(A + E)⊗e pseudo-Jahn–Teller model: lowest level of a sector

A level |s⟩ (σz = −1) and two degenerate levels |i⟩ (σz = +1) are mixed by two degenerate vibrations aᵢ. Their number of quanta, N = Σaᵢ†aᵢ, has no cut-off, and in units of one quantum
H = N + 0.1σz + 0.2Σᵢ(|s⟩⟨i| + |i⟩⟨s|)(aᵢ + aᵢ†).
Enclose the lowest energy E among the states that H connects to |s⟩ with no quanta.

Bounds are rounded outwards (lower ones down, upper ones up). Gaps, misses and percentage errors come from the printed numbers.

Rotations and reflections leave one state for each N: (Σaᵢ†²)ʲ on the starting state for N = 2j, and Σaᵢ†|i⟩⟨s| on that for N = 2j+1. Raising an |s⟩ state gives Σaᵢaᵢ† = N + 2 as the squared norm, and lowering it gives N. In this chain d(n) = ⟨n|H|n⟩ and β(n) = ⟨n−1|H|n⟩², counting sites from 0.
d(2j) = 2j − 0.1, β(2j) = 0.04(2j).
d(2j+1) = (2j+1) + 0.1 = 2j + 1.1, β(2j+1) = 0.04(2j+2).
Thus d = −0.1, 1.1, 1.9, 3.1, 3.9, 5.1, 5.9, 7.1, … and β = 0, 0.08, 0.08, 0.16, 0.16, 0.24, 0.24, 0.32, ….

For any weight q > 0, a link can lower the energy by at most qψ(n)² + (β/q)ψ(n−1)², by a completed square. So H ≥ diag R, with R(n) = d(n) − q(n) − β(n+1)/q(n+1) and q(0) = 0. The weights q(2j) = 0.5(2j) and q(2j+1) = 0.5(2j+2) give
R(2j) = 2j − 0.1 − 0.5(2j) − 0.08 = j − 0.18,
R(2j+1) = 2j + 1.1 − 0.5(2j+2) − 0.08 = j + 0.02.
So R = −0.18, 0.02, 0.82, 1.02, 1.82, … and E ≥ R(0) = −0.18.

Now keep sites 0 to 3 exact. For the tail, q(2j) = 0.8(2j) and q(2j+1) = 0.8(2j+2) give
R(2j) = 2j − 0.1 − 0.8(2j) − 0.05 = 0.4j − 0.15,
R(2j+1) = 2j + 1.1 − 0.8(2j+2) − 0.05 = 0.4j − 0.55.
Beyond site 3, R(n) ≥ R(5) = 0.25 ≥ x = −0.1654, so there the pivots of H − x, eliminated inwards by p(n) = d(n) − x − β(n+1)/p(n+1), are at least q(n). From q(4) = 3.2, rounding down:
p(3): 3.2654 − 0.16/3.2 → 3.2154
p(2): 2.0654 − 0.16/3.2154 → 2.0156
p(1): 1.2654 − 0.08/2.0156 → 1.2257
p(0): 0.0654 − 0.08/1.2257 → 0.0001
All are positive, so E ≥ −0.1654. The state ψ = (100, −23, 3) has Σψ² = 10538 and Σdψ² = −1000 + 581.9 + 17.1 = −401, and the links subtract 2(2300√0.08 + 69√0.08) ≥ 1340.1, so ⟨H⟩ ≤ (−401 − 1340.1)/10538 ≤ −0.1652.

The coupling lowers the level by S = d(0) − E ≈ 0.0653. Each row is a separate certificate, whose pivots keep more digits than the worked ones.
last site kept | lower (pivots) | upper (chain cut there) | gap/S | time
1 | −0.1659 | −0.1633 | 0.040 | 3 ms
2 | −0.165276 | −0.165226 | 7.7e-4 | 3 ms
3 | −0.16527507 | −0.16527430 | 1.2e-5 | 4 ms
4 | −0.1652749051 | −0.1652748975 | 1.2e-7 | 3 ms

The bound −0.18 misses by 23% of S, of which 75% is ⟨R⟩ − R(0) and 25% the dropped squares. Uncertified, ⟨N⟩ ≈ 0.0526 and ⟨σz⟩ ≈ −0.899.

Second-order perturbation theory about site 0 gives −0.1 − 0.08/1.2 ≈ −0.166667, which is too low by 2.1% of S. Fourth order adds (0.08/1.2²)(0.08/1.2 − 0.08/2) ≈ 0.001481, and the sum, −0.165186, is too high by 0.14% of S.

With the couplings scaled by λ, new round weights, and the miss and S taken from each row's upper bound:
λ | bound from the least R | E | its miss/S
0.25 | −0.105000 | [−0.104161, −0.104160] | 20%
0.5 | −0.12000 | [−0.11658, −0.11657] | 21%
1.5 | −0.244000 | [−0.243439, −0.243438] | 0.39%
2 | −0.35000 | [−0.34771, −0.34770] | 0.93%
3 | −0.6625 | [−0.6223, −0.6222] | 7.7%